Partition function of an Ising spin glass on a small-world ring

Spins σ = ±1 on sites a to l have H = −ΣJσσ′ over 20 bonds.
J = 1: ab, bk, cd, ci, cj, ei, jk
J = −1: af, bc, gh, hi, kl
J = 2: al, de, ef, il
J = −2: ac, dj, fg, ij
Bound ln Z at kT = 3.

Bounds are rounded outwards (lower ones down, upper ones up), and the gaps between them come from the printed numbers.

As a trial state, keep only the tree ac, al, bc, de, dj, ef, fg, hi, ij, il, jk. Correlations multiply along it, with t₁ = tanh(1/3) = 0.3215 and t₂ = tanh(2/3) = 0.5828, so the other bonds' J⟨σσ⟩ are: ab via c, t₁t₂; af via lijde, −t₂⁶; bk via calij, −t₁²t₂⁴; cd via alij, −t₂⁵; ci via al, −t₂³; cj via ali, t₂⁴; ei via dj, t₂³; gh via fedji, −t₁t₂⁵; kl via ji, t₁t₂². Gibbs–Bogoliubov adds (t₁t₂ + t₁t₂² + t₂⁴ − t₂⁵ − t₁²t₂⁴ − t₁t₂⁵ − t₂⁶)/T to 12 ln 2 + 8 ln cosh(2/3) + 3 ln cosh(1/3), so ln Z ≥ 10.231. Retuning the tree's correlations gives 10.272, with bc moving most, to −0.48.

If a random tree contains each bond with probability ρ, then H is the mean of tree models with couplings J/ρ, and convexity bounds ln Z from above. With the two trees
al, bc, bk, cd, de, ef, fg, gh, ij, il, jk
ab, ac, af, al, ci, cj, dj, ei, fg, hi, kl
equally likely, ln Z ≤ 12 ln 2 + 8 ln cosh(2/3) + 3 ln cosh(4/3) ≤ 12.100. Weighting all spanning trees by Π|J| makes ρ = |J| times the effective resistance: it runs from about 0.32 on ci to about 0.84 on fg. The unrounded values give 12.020.

Any n sites can hold Σρ ≤ n − 1, and within that limit the best ρ evens out |J|/ρ. Taking the densest part each time, and then contracting it, gives the bonds among a, c, d, e, f, i, j, l, with Σ|J| = 19 for seven tree bonds; then ab, bc, bk, jk, kl, with Σ|J| = 5 for two tree bonds; then fg, gh, hi, with Σ|J| = 4 for two tree bonds. So ln Z ≤ 12 ln 2 + 7 ln cosh(19/21) + 2 ln cosh(5/6) + 2 ln cosh(2/3) ≤ 11.902, whatever the signs.

Splitting Z by the relative signs of some spins merges them into one, which feels the sum of their fields. Each line bounds one branch's ln Z with its own best ρ, after any constant ΣJσσ′/T among the merged spins.
c = j: field −2a − b − d − i + k; 1/3 + 11 ln 2 + 5 ln cosh(4/5) + 3 ln cosh(7/9) + 2 ln cosh(2/3) ≤ 10.656
c = −j: field −2a − b + 3d + 3i − k; −1/3 + 11 ln 2 + 6 ln cosh(1) + 2 ln cosh(5/6) + 2 ln cosh(2/3) ≤ 10.936
c = j = l: field −b − d + i; 1/3 + 10 ln 2 + 3 ln cosh(2/3) + 3 ln cosh(5/9) + 2 ln cosh(1/2) + ln cosh(1/3) ≤ 8.6230
c = j = −l: field −4a − b − d − 3i + 2k; 1/3 + 10 ln 2 + ln cosh(4/3) + ln cosh(1) + 2 ln cosh(5/6) + 3 ln cosh(7/9) + 2 ln cosh(2/3) ≤ 10.2758
c = −j = l: field −b + 3d + 5i − 2k; −1/3 + 10 ln 2 + ln cosh(5/3) + 2 ln cosh(1) + 6 ln cosh(2/3) ≤ 9.7192
c = −j = −l: field −4a − b + 3d + i; −1/3 + 10 ln 2 + ln cosh(4/3) + ln cosh(1) + 2 ln cosh(5/6) + 4 ln cosh(2/3) + ln cosh(1/3) ≤ 9.2502
The table sums Z over these branches and those of further splits, giving each its own retuned tree for the lower bound. The spins are picked greedily for the upper bound, in an untimed search. Gaps are relative to ln Z − 12 ln 2, which by enumeration is 2.273.
spins merged | ln Z ≥ | ln Z ≤ | gap | time
cj | 10.311 | 11.499 | 52% | 0.1 s
cjl | 10.448 | 11.029 | 26% | 0.2 s
cjlk | 10.477 | 10.891 | 18% | 0.4 s
cjlke | 10.526 | 10.838 | 14% | 0.5 s
cjlkea | 10.546 | 10.688 | 6.2% | 0.7 s
cjlkeab | 10.546 | 10.688 | 6.2% | 1 s
cjlkeabd | 10.546 | 10.688 | 6.2% | 2 s

Of three rings of 3 bonds, cdj and cij are frustrated; of seven rings of 4 bonds, abkl, acil and bcjk are frustrated. Enumeration gives the levels −20 (×4), −18 (×14), −16 (×36), −14 (×44), … and ln Z = 10.591. Bethe's choice ρ = 1 gives 10.632. At other temperatures, without branching, ln Z is bounded as follows.
T | tree ≥ | exact | reweighted ≤
12 | 8.44 | 8.47 | 8.57
6 | 8.81 | 8.92 | 9.29
3/2 | 15.33 | 15.80 | 19.75
3/4 | 28.17 | 28.31 | 38.05